A Delsarte–Yudin test of the axes through the tensor product of simplices with 3 and 3 vertices as a ground state of 1/r on ℝP³

N = 9 undirected axes in ℝ⁴ act as classical particles. Two at an angle θ have the distance r = sin θ. (As unit quaternions they are orientations of a rigid body, and θ is half the rotation angle.) The energy E sums 1/r over all 36 pairs, and E₀ is its minimum. The candidate is the axes through the tensor products of unit vectors to the vertices of regular simplices of 3 and 3 points.

Bounds are rounded outwards (lower ones down, upper ones up). Unlike other decimals, differences from a bound (also as percentages) use its printed value.

Inner products multiply. Changing a factor contributes −1/2 and −1/2 respectively, in 2 and 2 ways. For axes these inner products are squared.

With t = cos²θ, a pair has f(t) = 1/(1 − t)^(1/2). The zonal polynomials of ℝP³ are P₁ = (4t − 1)/3, P₂ = (16t² − 12t + 1)/5, P₃ = (64t³ − 80t² + 24t − 1)/7, … Decimals are calculated from unrounded values, and then rounded.
t | partners n | f | P₁ | P₂ | P₃
1/16 | 4 | 1.032796 | −1/4 | 1/16 | 13/448
1/4 | 4 | 1.154701 | 0 | −1/5 | 1/7
So E/N = ½ Σ n f = 4.37499. The candidate's structure factors S_k = 1 + Σ n P_k are S₁ = 0, S₂ = 9/20, S₃ = 27/16, so it's a 1-design. Any configuration's S_k are sums of squares, and for h = Σ c_k P_k,
2E/N = 9c₀ − h(1) + Σ n (f − h) + Σ_(k≥1) c_k S_k.
A bound needs h ≤ f and c₁, c₂, … ≥ 0.

Interpolating f at its own 1/16, 1/16, 1/4, 1/4 gives Newton coefficients 1.032796, 0.5508243, 0.5297898, 0.5775609, and h = 1.210373 + 0.7985151 P₁ + 0.3234861 P₂ + 0.06317073 P₃. It proves E₀/N ≥ 4.2489, and misses the candidate by (c₂S₂ + c₃S₃)/2 ≈ 0.126.

With S₁ = 0 the 8 partners have the mean t = 5/32, so Jensen's inequality suggests a tangent there. At t = 5/32, f = 1.088662 and f′ = 0.6451331, so the tangent is h = 1.149143 + 0.4838498 P₁. The slack f − h = (t − 5/32)² f⁽²⁾(ξ)/2 is nonnegative, like every derivative of f. Hence E₀/N ≥ (9c₀ − h(1))/2 ≈ (9 × 1.149143 − 1.632993)/2, and
4.3546 ≤ E₀/N ≤ 4.3750.

These bounds differ by 0.0204, which is 2.8% of the 0.718 saved over random positions. Of the slack, 45.4% comes from t = 1/16 and 54.6% from t = 1/4. The candidate is not a ground state: numerical descent reaches a verified E/N ≤ 4.3664, which is below the candidate's E/N by 0.00859, or 42% of the gap. So 4.3546 ≤ E₀/N ≤ 4.3664.